Dicke model of 5 + 10 qubits with a diamagnetic term

Qubits with Pauli matrices X, Y, Z form groups of N = 5 and 10, and Σₛ sums over group s. They couple to an untruncated mode through q = a + a† and yₛ = ΣₛXᵢ/√Nₛ. In units of a's quantum,
H = a†a + 0.25Σ₁Zᵢ + 2Σ₂Zᵢ + 0.25q² + 0.25qy₁ + 0.25qy₂.
Enclose the ground energy E over all spin sectors, and ⟨q²⟩.

Bounds and percentage ranges are rounded outwards (lower ends down, upper ends up), and product states' energies are rounded up. Gaps and percentage errors come from the printed numbers.

With |A|² = A†A, a†a = |a − a†|²/4 + q²/4 − 1/2, so the commuting coordinates x = (q, y₁, y₂) have the potential xᵀKx/4, with K = [2, 0.5, 0.5; 0.5, 0, 0; 0.5, 0, 0]. The qubits' splittings are Δ = 0.5, 4. If each group were an oscillator (Holstein–Primakoff), the squared frequencies would be the eigenvalues of diag(1, 0.5, 4)(K + diag(0, 0.5, 4)), so z³ − 18.25z² + 35.375z − 5.75 = 0 and z ≈ 0.179, 2.00, 16.1. The unrounded roots estimate E as (Σ√z − 5.5)/2 − 21.25 ≈ −21.076976. A product state with ⟨X⟩ = 0, 0, and each mode in its best Gaussian state, gives E ≤ −21.042893. Ritz's method on 2046 permutation-symmetric states about it gives E ≤ −21.076477, a gain of C ≈ 0.0336.

From below, subtract |A|²/4 for one operator A on each mode and each qubit, as if the ground state were a Gaussian in x.
For a: A = (a − a†) + 1.389q + 0.271y₁ + 0.093y₂. Its commutator leaves (1.389 − 1)/2 = 0.1945.
For a qubit of group 1: A = −icY + 0.721(X − y₁/√5) + (0.189q + 0.667y₁ − 0.004y₂)/√5. Its own X has the weight 0.721 + (0.667 − 0.721)/5 = 0.7102, so c = 0.5/0.7102 ≈ 0.704027 makes the commutator supply 0.25Z. In the sum over the group, Σ(X − y/√N)² = N − y² and its cross terms cancel, so the group costs 5(c² + 0.721²)/4 ≤ 1.269369.
For a qubit of group 2: A = −icY + 2.001(X − y₂/√10) + (0.186q − 0.011y₁ + 1.998y₂)/√10. Its own X has the weight 2.001 + (1.998 − 2.001)/10 = 2.0007, so c = 4/2.0007 ≈ 1.99930024, and the cost is 10(c² + 2.001²)/4 ≤ 20.003007.
Let W's rows be the linear forms in x that end each A. What is left of K is
K + diag(0, 0.721², 2.001²) − WᵀW = [0.000362, −0.000436, −0.000049; −0.000436, 0.00139, −0.000557; −0.000049, −0.000557, 0.003332].
That is positive semidefinite, with the nonzero pivots 3.6e-4, 8.6e-4, 0.0029, so E ≥ 0.1945 − 1.269369 − 20.003007 = −21.077876.

With more digits, and with parts of W left out:
restriction | lower bound | gap/C | time
no x in the mode's A (adiabatic) | −21.751 | 20 | 10 ms
W diagonal | −21.532 | 14 | 10 ms
no q in the qubits' A | −21.109 | 0.97 | 10 ms
no y in the mode's A | −21.147 | 2.1 | 10 ms
no restriction | −21.076535 | 0.0017 | 10 ms
The oscillator estimate is too low by 1.3% to 1.5% of C.

Re-optimized squares give H + 0.01q² ≥ −21.068909 and H − 0.01q² ≥ −21.084256. Subtracting E ≤ −21.076477 and dividing shows 0.7568 ≤ ⟨q²⟩ ≤ 0.7779 in the ground state, where a's vacuum has 1.

With one thing changed, and C taken afresh in each row:
change | product state's ⟨X⟩ | its energy | oscillator estimate | E | gap/C
mode–qubit couplings × 0.25 | 0, 0 | −21.0428932 | −21.0448559 | [−21.0448553, −21.0448545] | 4.1e-4
× 0.5 | 0, 0 | −21.0428932 | −21.0508622 | [−21.0508425, −21.0508396] | 3.6e-4
× 0.75 | 0, 0 | −21.042893 | −21.061303 | [−21.061188, −21.061173] | 8.2e-4
× 1.5 | 0, 0 | −21.04289 | −21.13223 | [−21.12780, −21.12713] | 0.0080
× 2 | 0.484, 0.049 | −21.0540 | unstable | [−21.2343, −21.2266] | 0.045
each N × 4 | 0, 0 | −84.792893 | −84.826976 | [−84.826865, −84.826844] | 6.2e-4
each N × 20 | 0, 0 | −424.7928932 | −424.8269755 | [−424.8269575, −424.8269489] | 2.5e-4